Do the charges −1, −0.95 and 1.05 bind at masses 1, 1 and 4?

In the 3D continuum (ħ = 1), three particles with masses 1, 1 and 4 and charges −1, −0.95 and 1.05 have
H = p₁²/2 + p₂²/2 + p₃²/8 + 0.95/r₁₂ − 1.05/r₁₃ − 0.9975/r₂₃.
E is the bottom of the spectrum at zero total momentum, with no exchange symmetry imposed.

Final and intermediate bounds are rounded outwards (lower ones down, upper ones up), with their coefficients rounded in the safe direction and the masses around a fixed centre up. Percentages come from the printed numbers.

1. The threshold. The atom 13 has reduced mass 0.8 and energy −0.441 and the atom 23 has reduced mass 0.8 and energy −0.3980025, so binding means E < −0.441. Far away, particle 2 feels −0.0475/r, which guarantees some binding but not how much.

2. One exponential. Any state's mean energy bounds E from above. Put r₁₂ = x + y, r₁₃ = x + z, r₂₃ = y + z, with volume r₁₂r₁₃r₂₃ dx dy dz. For the weight exp(−αx − βy − γz), let Π = αβγ. In units of 1/Π³, the overlap (the integral of 1) is 2(α + β + γ)(αβ + αγ + βγ) − 4Π, and the integral of 1/r₁₂ is 2α²β² + (α + β + γ)Π. By parts, ψ = e^(−F) has ⟨p²⟩ = ⟨∇²F⟩/2. Between two exponentials with exponents a, b and a′, b′ at a particle, its p² gives (a + b)(a′ + b′) − (ab′ + a′b)(1 − cos θ), with θ the angle there, and the integral of 1 − cos θ₁ is 4α²(β + γ). Take ψ = exp(−9r₁₃/2 − r₂₃/2).
ψ² has (α, β, γ) = (9, 1, 10), Π = 90 and overlap 2·20·109 − 4·90 = 4000. 1/r₁₂ gives 2·9² + 1800 = 1962, 1/r₁₃ gives 2·90² + 1800 = 18000 and 1/r₂₃ gives 2·10² + 1800 = 2000.
Then p₁² gives (9/2)·18000 = 81000, p₂² gives (1/2)·2000 = 1000 and p₃² gives (9/2)·18000 + (1/2)·2000 = 82000. The kinetic energy is (1/2)·81000 + (1/2)·1000 + (1/8)·82000 = 51250 and the net attraction is −0.95·1962 + 1.05·18000 + 0.9975·2000 = 19031.1.
Multiplying the exponents by λ gives ⟨H⟩ ≤ 12.8125λ² − 4.75777λ. At λ ≈ 0.1857, E ≤ −4.75777²/(4·12.8125) ≤ −0.44168. That is 0.15% below −0.441.

3. Two exponentials. Take ψ = φ + 0.8χ, with φ = exp(r₁₂ − 4r₁₃ − 7r₂₃) and χ = exp(−7r₁₃ − 2r₂₃).
φ² has (α, β, γ) = (6, 12, 22), Π = 1584 and overlap 2·40·468 − 4·1584 = 31104. 1/r₁₂ gives 2·72² + 63360 = 73728, 1/r₁₃ gives 2·132² + 63360 = 98208 and 1/r₂₃ gives 2·264² + 63360 = 202752.
Then p₁² gives −73728 + 4·98208 = 319104, p₂² gives −73728 + 7·202752 = 1345536 and p₃² gives 4·98208 + 7·202752 = 1812096. The kinetic energy is (1/2)·319104 + (1/2)·1345536 + (1/8)·1812096 = 1058832 and the net attraction is −0.95·73728 + 1.05·98208 + 0.9975·202752 = 235321.92.
φχ has (α, β, γ) = (10, 8, 20), Π = 1600 and overlap 2·38·440 − 4·1600 = 27040. 1/r₁₂ gives 2·80² + 60800 = 73600, 1/r₁₃ gives 2·200² + 60800 = 140800 and 1/r₂₃ gives 2·160² + 60800 = 112000. The three 1 − cos θ give 11200, 7680 and 28800.
Then p₁² gives 21·27040 + 7·11200 = 646240, p₂² gives 12·27040 + 2·7680 = 339840 and p₃² gives 99·27040 − 57·28800 = 1035360. The kinetic energy is (1/2)·646240 + (1/2)·339840 + (1/8)·1035360 = 622460 and the net attraction is −0.95·73600 + 1.05·140800 + 0.9975·112000 = 189640.
χ² has (α, β, γ) = (14, 4, 18), Π = 1008 and overlap 2·36·380 − 4·1008 = 23328. 1/r₁₂ gives 2·56² + 36288 = 42560, 1/r₁₃ gives 2·252² + 36288 = 163296 and 1/r₂₃ gives 2·72² + 36288 = 46656.
Then p₁² gives 7·163296 = 1143072, p₂² gives 2·46656 = 93312 and p₃² gives 7·163296 + 2·46656 = 1236384. The kinetic energy is (1/2)·1143072 + (1/2)·93312 + (1/8)·1236384 = 772740 and the net attraction is −0.95·42560 + 1.05·163296 + 0.9975·46656 = 177568.16.
Relative to φ², the other two have the weights 1.6·(99/100)³ ≈ 1.552478 and 0.64·(11/7)³ ≈ 2.483499. The sums are about 131018 for the norm, 3944290 for the kinetic energy and 970724 for the attraction.
Multiplying the exponents by λ gives ⟨H⟩ ≤ 30.1050λ² − 7.40908λ. At λ ≈ 0.1231, E ≤ −7.40908²/(4·30.1050) ≤ −0.45585.

4. Bazley's lower bound. Since p₃² = (p₁ + p₂)² = 0.18p₁² − 9p₂²/41 + (50/41)(0.82p₁ + p₂)², the kinetic energy is at least that of masses 0.957 and 1.06 around a fixed centre. Without 0.95/r₁₂ the ground state is exp(−1.00485r₁₃ − 1.05735r₂₃), at −0.52754625 − 0.5273533125 = −1.0548995625, and the next level is 0.395514984375 higher. The bare ground state has ⟨r₁₂⟩ = 3/2.0097 + 3/2.1147 − (3·1.00485² + 7·1.00485·1.05735 + 3·1.05735²)/(2·2.0622³) ≤ 2.124, so by Cauchy–Schwarz 0.95/r₁₂ is at least 0.95/2.124 times its projector. That lifts this one state and leaves the next level where it is.
E ≥ −1.0548995625 + min(0.95/2.124, 0.395514984375) ≥ −0.65939.

Result: −0.65939 ≤ E ≤ −0.45585. The system is bound by at least 0.45585 − 0.441 = 0.01485, or about 3.4% of the atom's binding energy. A large basis gives −0.46085 (uncertified), so the proof finds about 75% of the binding.
Step 3's state has ⟨1/r₁₂⟩ ≤ 0.276, ⟨1/r₁₃⟩ ≈ 0.679 and ⟨1/r₂₃⟩ ≈ 0.463. So it stays below −0.441 while the coefficient of 1/r₁₂ is under 0.95 + 0.01485/0.276 ≥ 1.003.

Second case. Three particles with masses 1, 1 and 4 and charges −1, −1.05 and 1.05 have
H = p₁²/2 + p₂²/2 + p₃²/8 + 1.05/r₁₂ − 1.05/r₁₃ − 1.1025/r₂₃.

1. The threshold. The atom 13 has reduced mass 0.8 and energy −0.441 and the atom 23 has reduced mass 0.8 and energy −0.4862025, so binding means E < −0.4862025.

2. One exponential. Take ψ = exp(−r₁₃/2 − 6r₂₃).
ψ² has (α, β, γ) = (1, 12, 13), Π = 156 and overlap 2·26·181 − 4·156 = 8788. 1/r₁₂ gives 2·12² + 4056 = 4344, 1/r₁₃ gives 2·13² + 4056 = 4394 and 1/r₂₃ gives 2·156² + 4056 = 52728.
Then p₁² gives (1/2)·4394 = 2197, p₂² gives 6·52728 = 316368 and p₃² gives (1/2)·4394 + 6·52728 = 318565. The kinetic energy is (1/2)·2197 + (1/2)·316368 + (1/8)·318565 = 1592825/8 and the net attraction is −1.05·4344 + 1.05·4394 + 1.1025·52728 = 58185.12.
Multiplying the exponents by λ gives ⟨H⟩ ≤ 22.6563λ² − 6.62097λ. At λ ≈ 0.1461, E ≤ −6.62097²/(4·22.6563) ≤ −0.48372. That is 0.51% above −0.4862025.

3. Two exponentials. Take ψ = φ + 2χ/3, with φ = exp(r₁₂ − 5r₁₃ − 3r₂₃) and χ = exp(−r₁₃ − 5r₂₃).
φ² has (α, β, γ) = (8, 4, 16), Π = 512 and overlap 2·28·224 − 4·512 = 10496. 1/r₁₂ gives 2·32² + 14336 = 16384, 1/r₁₃ gives 2·128² + 14336 = 47104 and 1/r₂₃ gives 2·64² + 14336 = 22528.
Then p₁² gives −16384 + 5·47104 = 219136, p₂² gives −16384 + 3·22528 = 51200 and p₃² gives 5·47104 + 3·22528 = 303104. The kinetic energy is (1/2)·219136 + (1/2)·51200 + (1/8)·303104 = 173056 and the net attraction is −1.05·16384 + 1.05·47104 + 1.1025·22528 = 57093.12.
φχ has (α, β, γ) = (5, 7, 14), Π = 490 and overlap 2·26·203 − 4·490 = 8596. 1/r₁₂ gives 2·35² + 12740 = 15190, 1/r₁₃ gives 2·70² + 12740 = 22540 and 1/r₂₃ gives 2·98² + 12740 = 31948. The three 1 − cos θ give 2100, 3724 and 9408.
Then p₁² gives 4·8596 + 2100 = 36484, p₂² gives 10·8596 + 5·3724 = 104580 and p₃² gives 48·8596 − 28·9408 = 149184. The kinetic energy is (1/2)·36484 + (1/2)·104580 + (1/8)·149184 = 89180 and the net attraction is −1.05·15190 + 1.05·22540 + 1.1025·31948 = 42940.17.
χ² has (α, β, γ) = (2, 10, 12), Π = 240 and overlap 2·24·164 − 4·240 = 6912. 1/r₁₂ gives 2·20² + 5760 = 6560, 1/r₁₃ gives 2·24² + 5760 = 6912 and 1/r₂₃ gives 2·120² + 5760 = 34560.
Then p₁² gives 6912, p₂² gives 5·34560 = 172800 and p₃² gives 6912 + 5·34560 = 179712. The kinetic energy is (1/2)·6912 + (1/2)·172800 + (1/8)·179712 = 112320 and the net attraction is −1.05·6560 + 1.05·6912 + 1.1025·34560 = 38472.
Relative to φ², the other two have the weights (4/3)·(256/245)³ ≈ 1.52110915 and (4/9)·(32/15)³ ≈ 4.31512757. The sums are about 53397.62 for the norm, 793383.6 for the kinetic energy and 288421.4 for the attraction.
Multiplying the exponents by λ gives ⟨H⟩ ≤ 14.8581λ² − 5.40139λ. At λ ≈ 0.1818, E ≤ −5.40139²/(4·14.8581) ≤ −0.49089.

4. Bazley's lower bound. Since p₃² = (p₁ + p₂)² = −0.21p₁² + 21p₂²/121 + (100/121)(1.21p₁ + p₂)², the kinetic energy is at least that of masses 1.06 and 0.959 around a fixed centre. Without 1.05/r₁₂ the ground state is exp(−1.113r₁₃ − 1.0572975r₂₃), at −0.584325 − 0.582835246875 = −1.167160246875, and the next level is 0.43712643515625 higher. The bare ground state has ⟨r₁₂⟩ = 3/2.226 + 3/2.114595 − (3·1.113² + 7·1.113·1.0572975 + 3·1.0572975²)/(2·2.1702975³) ≤ 2.018, so by Cauchy–Schwarz 1.05/r₁₂ is at least 1.05/2.018 times its projector.
E ≥ −1.167160246875 + min(1.05/2.018, 0.43712643515625) ≥ −0.73004.

Result: −0.73004 ≤ E ≤ −0.49089. The system is bound by at least 0.49089 − 0.4862025 ≥ 0.00468, or about 0.96% of the atom's binding energy, which step 2's state missed. A large basis gives −0.49559 (uncertified), so the proof finds about 50% of the binding.
Step 3's state has ⟨1/r₁₂⟩ ≤ 0.231, ⟨1/r₁₃⟩ ≈ 0.379 and ⟨1/r₂₃⟩ ≈ 0.750. So it stays below −0.4862025 while the coefficient of 1/r₁₂ is under 1.05 + 0.00468/0.231 ≥ 1.070.